Six spin-polarized electrons on Haldane's sphere at 2l = 9 with softened Coulomb repulsion

N = 6 spin-polarized electrons share the 10 orbitals of one Landau level on a sphere, a finite shell with l = 9/2. That is the value 2l = 2 N − 3 of the Moore–Read ν = 1/2 state. With n_m the number of pairs of angular momentum 2l − m (m odd), and Haldane's pseudopotentials V_m as coefficients,
H = 0.2658 n₁ + 0.2316 n₃ + 0.2128 n₅ + 0.2028 n₇ + 0.1988 n₉.
These are the rounded values for 1/√(r² + 9) (in units of e²/εℓ) in the n = 0 Landau level, with r the chord in magnetic lengths ℓ and radius √(9/2). There is no neutralizing background. Bound the ground-state energy E.

Bounds are rounded outwards (lower ones down, upper ones up), and the certificate's constant down. Gaps come from the printed numbers.

The 5 numbers n_m ≥ 0 sum to 15. Spread evenly over the pair states they give 3.55247, the mean energy of all 210 states. The occupations 1100011110 of the L_z orbitals give E ≤ 3.50653. An unrestricted determinant (30 ms) gives E ≤ 3.49849. The best vector in 18 occupation states (6 ms) gives E ≤ 3.47636. Gaps to the best upper bound are given as shares of the 0.07611 gained below that mean.

Minimizing ⟨H⟩ over mean n_m, under conditions that every state obeys, bounds E from below. The rank-k density multipole has the square G_k = 6 + 2 Σ R_k(m) n_m ≥ 0, where the 6j symbol in R_k(m) = 10(−1)^m{9/2 9/2 9−m; 9/2 9/2 k} makes it a polynomial in x = (9 − m)(10 − m)/49.5 − 1: R₁ = x, R₂ = (99 x² + 2 x − 33)/64. The four holes form h_m = n_m − (1/5) w_m ≥ 0 pairs in a channel of w_m states, so n₁ ≥ 17/5, n₃ ≥ 13/5, n₅ ≥ 9/5 and so on.
With G₁ alone, the minimum 3.44323 has n₃ = 147/11 and n₅ = 18/11, where R₁ ≈ −0.152, −0.596 and G₁ = 0. Dually, with rounded multipliers, every V_m ≥ 0.2380 + 0.0423 R₁, and Σ R_k n_m ≥ −3, so E ≥ 15·0.2380 − 3·0.0423 ≥ 3.44310.
With G₁ and G₂ alone, the minimum 3.46958 has n₁ = 2.2, n₃ = 363/35 and n₉ = 17/7, where R₂ ≈ −0.182, −0.485, 1.000 and G₁ = G₂ = 0. Dually, again with rounded multipliers, every V_m ≥ 0.2433 + 0.0525 R₁ + 0.0079 R₂, so E ≥ 15·0.2433 − 3·0.0604 ≥ 3.46830.
With G₁, …, G₅ alone, the minimum 3.47001 has n₁ = 104/45, n₃ = 451/45, n₇ = 10/9 and n₉ = 14/9, where R₅ ≈ −0.238, −0.121, 0.288, −1.000 and G₁ = G₂ = G₅ = 0.
With G₁, …, G₆ alone, the minimum 3.47024 has n₁ ≈ 2.40, n₃ ≈ 9.64, n₅ ≈ 0.553, n₇ = 15/17 and n₉ ≈ 1.53, where R₆ ≈ −0.087, −0.425, 0.382, −0.485, 1.000 and G₁ = G₂ = G₅ = G₆ = 0.
Each row gives the bound, and the multipole that its minimum violates most, both from unrounded n_m.
conditions | E ≥ | gap | worst multipole | time
G_k, k ≤ 1 | 3.44323 | 44% | G₂ = −6.9 | <1 ms
G_k, k ≤ 2 | 3.46958 | 8.9% | G₇ = −4.9 | <1 ms
G_k, k ≤ 3 | 3.46958 | 8.9% | G₇ = −4.9 | <1 ms
G_k, k ≤ 4 | 3.46958 | 8.9% | G₇ = −4.9 | <1 ms
G_k, k ≤ 5 | 3.47001 | 8.3% | G₇ = −1.9 | <1 ms
G_k, k ≤ 6 | 3.47024 | 8.0% | G₇ = −2.1 | <1 ms
G_k, k ≤ 8 | 3.47122 | 6.8% | all ≥ 0 | <1 ms
all G_k, holes | 3.47493 | 1.9% | all ≥ 0 | <1 ms
Onsager's choice, subtracting the potential's own multipole expansion, gives 3.46570 (gap 14%).

A rounded certificate for the full linear program subtracts
0.02115 G₁ + 0.00856 h₁ + 0.00196 h₇ + 0.00309 h₉
from H, leaving the constant −0.0952180 and pair energies ≥ 0.2380090. So E ≥ 15·0.2380090 − 0.0952180 ≥ 3.47491. The best trial state's excess of 0.00145 over that sits, by unrounded values, in h₇ (54%), h₉ (28%) and h₁ (17%), with the other 1% in smaller terms. The unrounded certificate, which isn't printed, proves the stronger 3.47493.

For cubic O, O†O + OO† has no three-body part, so it constrains the n_m too. Its positivity for O = a†a†a† (T1: 9 blocks up to 2×2, 10 ms) gives 3.47562 (gap 0.97%). Adding O = a†a†a (T2: 13 blocks up to 5×5, 20 ms) gives 3.47622 (gap 0.18%). In all, 3.47622 ≤ E ≤ 3.47636, with the lower bound from the run with T2, whose own certificate isn't printed.

The mean n_m at each optimum, and the structure factor from all the unrounded n_m (uncertified):
m | x | spread evenly | linear program | + T1, T2 | best trial
1 | 0.45 | 5.67 | 3.40 | 3.40 | 3.43
3 | −0.15 | 4.33 | 6.15 | 6.53 | 6.45
5 | −0.60 | 3.00 | 4.25 | 3.31 | 3.40
7 | −0.88 | 1.67 | 1.00 | 1.41 | 1.39
9 | −1.00 | 0.33 | 0.20 | 0.34 | 0.33
G_k/6 for k = 1, …, 9, linear program: 0, 0.11, 1.22, 0.78, 0.54, 0.48, 0.12, 0.21, 0.55.
+ T1, T2: 0.00, 0.18, 1.02, 1.01, 0.51, 0.28, 0.18, 0.36, 0.47.
Best trial: 0.00, 0.18, 1.03, 0.98, 0.51, 0.30, 0.18, 0.34, 0.47.

Adding ⟨H⟩ ≤ 3.47637 (just above the upper bound) and extremizing each quantity proves that every ground state has 3.40 ≤ ⟨n₁⟩ ≤ 3.46, 6.29 ≤ ⟨n₃⟩ ≤ 6.60, 5.92 ≤ ⟨G₃⟩ ≤ 6.39 and G₁ ≤ 0.0062. As L(L + 1) = 24.75 G₁, its angular momentum is L = 0, out of a possible 12.